Saturation field of competing exchange on the centred pyrochlore lattice, J = (1, −2)

Spins 1/2 sit on the infinite centred pyrochlore lattice (an extra site inside every tetrahedron). Its 3D cell has six sites (A1 to A4, B1, B2), and A2(0,1,0) is A2 shifted by (0,1,0) cells. Each cell's 20 bonds form two symmetry classes:
class 1, J₁ = 1: A1–A2, A1–A2(0,1,0), A1–A3, A1–A3(1,0,0), A1–A4, A1–A4(0,0,−1), A2–A3, A2–A3(1,−1,0), A2–A4, A2–A4(0,−1,−1), A3–A4, A3–A4(−1,0,−1) (making a connected net)
class 2, J₂ = −2: A1–B1, A1–B2, A2–B1(0,−1,0), A2–B2, A3–B1(−1,0,0), A3–B2, A4–B1(0,0,1), A4–B2 (spokes, making a connected net)
H = Σ J Sᵢ·Sⱼ − h Σ Sᶻᵢ counts each bond once, with ħ = 1. Bound h*, the least h at which the fully polarized state is a ground state.

Bounds are rounded outwards (lower ones down, upper ones up), and a tiny safety margin can shift even round values. Gaps come from the printed bounds.

Let p₁, p₂ average the singlet projector Π = 1/4 − S·S by class, and n average ν = 1/2 − Sᶻ. A cell's energy exceeds the polarized state's by −12p₁ + 16p₂ + 6hn. Since 0 ≤ Πᵢⱼ ≤ νᵢ + νⱼ, and the antiferromagnetic couplings sum to 6 at A1 and 0 at B1, h* ≤ 6.

Give a magnon, or one flipped spin, the amplitudes u = 1, −1, 0, 0, 0, 0 on A1, A2, A3, A4, B1, B2 in every cell. A bond's Π is then (Δu)²/2, and by class Σ(Δu)² is 8 × 1² + 2 × 2² = 16 and 4 × 1² = 4. So h* ≥ (16 − 2 × 4)/(2 × 2) = 2.

A search for compact bound states of two, three or four magnons found none that beats one magnon.

Spread the coefficients of −12p₁ + 16p₂ + 6hn over a cluster to make an operator W, perhaps with added terms whose weights cancel over equivalent places. If W ≥ 0, then summing its symmetry copies shows that no state lies below the polarized one, so h* ≤ h. Here is one of 11 clusters tried with tuned weights, the best trade-off of bound and simplicity in its size range:
I, B1 with its four neighbours: B1, A1, A2(0,1,0), A3(1,0,0), A4(0,0,−1)
The table has the best h at which a search by Newton's method certified each, to 0.001, with the number of free weights in brackets.
cluster | sites | equal weights | tuned weights | added pair terms | added three-site terms | gap relative to 2.000 | seconds
I | 5 | 2.001 | none free | none free | none free | 0.050% | 0.1

At h = 2.01, number the sites of I from 1 to 5 and share out these weights evenly:
Π, class 1, total −12: −12 over 2–3, 2–4, 2–5, 3–4, 3–5, 4–5
Π, class 2, total 16: 16 over 1–2, 1–3, 1–4, 1–5
ν, A sites, total 8.04: 8.04 over 2, 3, 4, 5
ν, B sites, total 4.02: 4.02 over 1
With 1 to 5 flipped spins, W's lowest levels are 0.010, 2.0, 5.2, 8.1, 12. Interval Cholesky factorization proves W ≥ 0.0099 outside the polarized state, where it vanishes, so h* ≤ 2.01. The table's 2.001 comes from a separate certificate at that h, with equal weights.

The best upper bound is the table's entry for I with equal weights, whose certificate isn't printed. So 2.000 ≤ h* ≤ 2.001. The two sides are only 0.001 apart.